Four spin-½ fermions in a tilted box, in one dimension

Four spin-½ fermions (ħ = m = 1) move in the continuum between hard walls at x = ±3, in the potential v(x) = 0.5x. They have the softened dipolar repulsion w(r) = 1/(r² + 1)^(3/2). E is the lowest singlet, and E′ the lowest triplet.

Bounds, including those on w, one-particle levels and Onsager's cost, are rounded outwards (lower ones down, upper ones up). Gaps and the percentage recovered come from the printed numbers.

The lowest one-particle levels are:
orbital | free wavenumber | energy to first order in v | certified at least
1 | (1/6)π | 0.137 + 0 | −0.331
2 | (1/3)π | 0.548 + 0 | 0.547
3 | (1/2)π | 1.234 + 0 | 1.331
4 | (2/3)π | 2.193 + 0 | 2.268
Dropping w gives E ≥ −2 × 0.331 + 2 × 0.547 = 0.432, and w ≥ w(6) ≥ 0.004 for each of six pairs raises that to 0.456.

Onsager: w is positive definite, so the four particles with countercharges 0.8, 1, 0.9 and 0.9 at −2.25, −1.5, −0.25 and 1 have energy ≥ 0, self-terms included. In place of their repulsion, v gains 0.8w(|x + 2.25|) + w(|x + 1.5|) + 0.9w(|x + 0.25|) + 0.9w(|x − 1|), at a cost of ½(4 + 0.8² + 1² + 0.9² + 0.9²)w(0) + 0.8w(0.75) + 1.71w(1.25) + 0.72w(2) + 0.9w(2.5) + 0.72w(3.25) ≤ 4.586. The new levels give E ≥ 2 × 1.167 + 2 × 1.788 − 4.586 = 1.324, recovering 50% of w's effect (about 1.79).

A preliminary trial state gives E ≤ 2.23. Bazley's inequality w ≥ P[P(w + c)⁻¹P]⁻¹P − c holds for any projection P and shift c > 0. If P keeps the orbital products with energy under the cutoff 2.23 + 6c, all others stay at or above 2.23, and a finite matrix gives the bound. Projected singly, the pairs in the orbitals (1,1,2,2), even or odd under exchange, would trade means for harmonic means:
pair | number | ⟨w⟩ | 1/⟨1/(w + 0.1)⟩ − 0.1
(1,1) even | 1 | 0.576 | 0.393
(1,2) odd | 3 | 0.314 − 0.136 ≈ 0.178 | 0.114
(1,2) even | 1 | 0.314 + 0.136 ≈ 0.450 | 0.225
(2,2) even | 1 | 0.415 | 0.191
First order is about 0.432 + 0.576 + 3 × 0.178 + 0.450 + 0.415 ≈ 2.407. The cutoff 2.83 keeps five singlets and gives 1.950. The best trial state's main configurations in the first eight orbitals have these uncertified weights.
orbitals | energy | in that matrix's lowest state | in the best trial state
(1,1,2,2) | −2 × 0.331 + 2 × 0.547 = 0.432 | 0.8884 | 0.8443
(1,1,2,3) | −2 × 0.331 + 0.547 + 1.331 = 1.216 | 0.1028 | 0.1277
(1,1,2,4) | −2 × 0.331 + 0.547 + 2.268 = 2.153 | 0.0046 | 0.0115
(1,2,2,3) | −0.331 + 2 × 0.547 + 1.331 = 2.094 | 0.0031 | 0.0083
(1,2,2,4) | −0.331 + 2 × 0.547 + 2.268 = 3.031 | left out | 0.0015
(1,1,3,3) | −2 × 0.331 + 2 × 1.331 = 2.000 | 0.0010 | 0.0014
(2,2,3,3) | 2 × 0.547 + 2 × 1.331 = 3.756 | left out | 0.0009
all others | – | 0.0001 | 0.0044

Rayleigh–Ritz gives upper bounds, and gaps are relative to w's effect, 1.79.
c | cutoff | states | lower | upper | gap | time
0.1 | 2.83 | 5 | 1.95 | 2.25 | 17% | 40 ms
0.3 | 4.03 | 13 | 2.12 | 2.24 | 6.7% | 40 ms
0.7 | 6.43 | 33 | 2.194 | 2.226 | 1.8% | 50 ms
1.5 | 11.23 | 116 | 2.2168 | 2.2209 | 0.23% | 70 ms
3 | 20.23 | 414 | 2.21997 | 2.22027 | 0.017% | 0.18 s
5 | 32.23 | 1122 | 2.220197 | 2.220222 | 0.0014% | 0.87 s
So 2.220197 ≤ E ≤ 2.220222. The trial state has ⟨Σw⟩ ≈ 1.62 and largest natural occupations 1.995, 1.972, 0.027, 0.004.

The same method encloses the other states.
state | bound without w | main orbitals and weight | lower | upper | minus E
lowest triplet | 1.216 | (1,1,2,3), 92% | 2.753242 | 2.753269 | [0.533020, 0.533072]
lowest quintet | 3.815 | (1,2,3,4), 99% | 4.8511653 | 4.8511705 | [2.6309433, 2.6309735]
The ratio of the quintet's excitation energy to the triplet's lies in [4.93543, 4.93598].

Other repulsions give:
w | E | E′ − E
0.1/(r² + 1)^(3/2) | [0.62825, 0.62827] | [0.75193, 0.75197]
0.25/(r² + 1)^(3/2) | [0.91372, 0.91377] | [0.70695, 0.70705]
0.5/(r² + 1)^(3/2) | [1.37027, 1.37040] | [0.64012, 0.64038]
1.5/(r² + 1)^(3/2) | [3.00054, 3.00094] | [0.45206, 0.45297]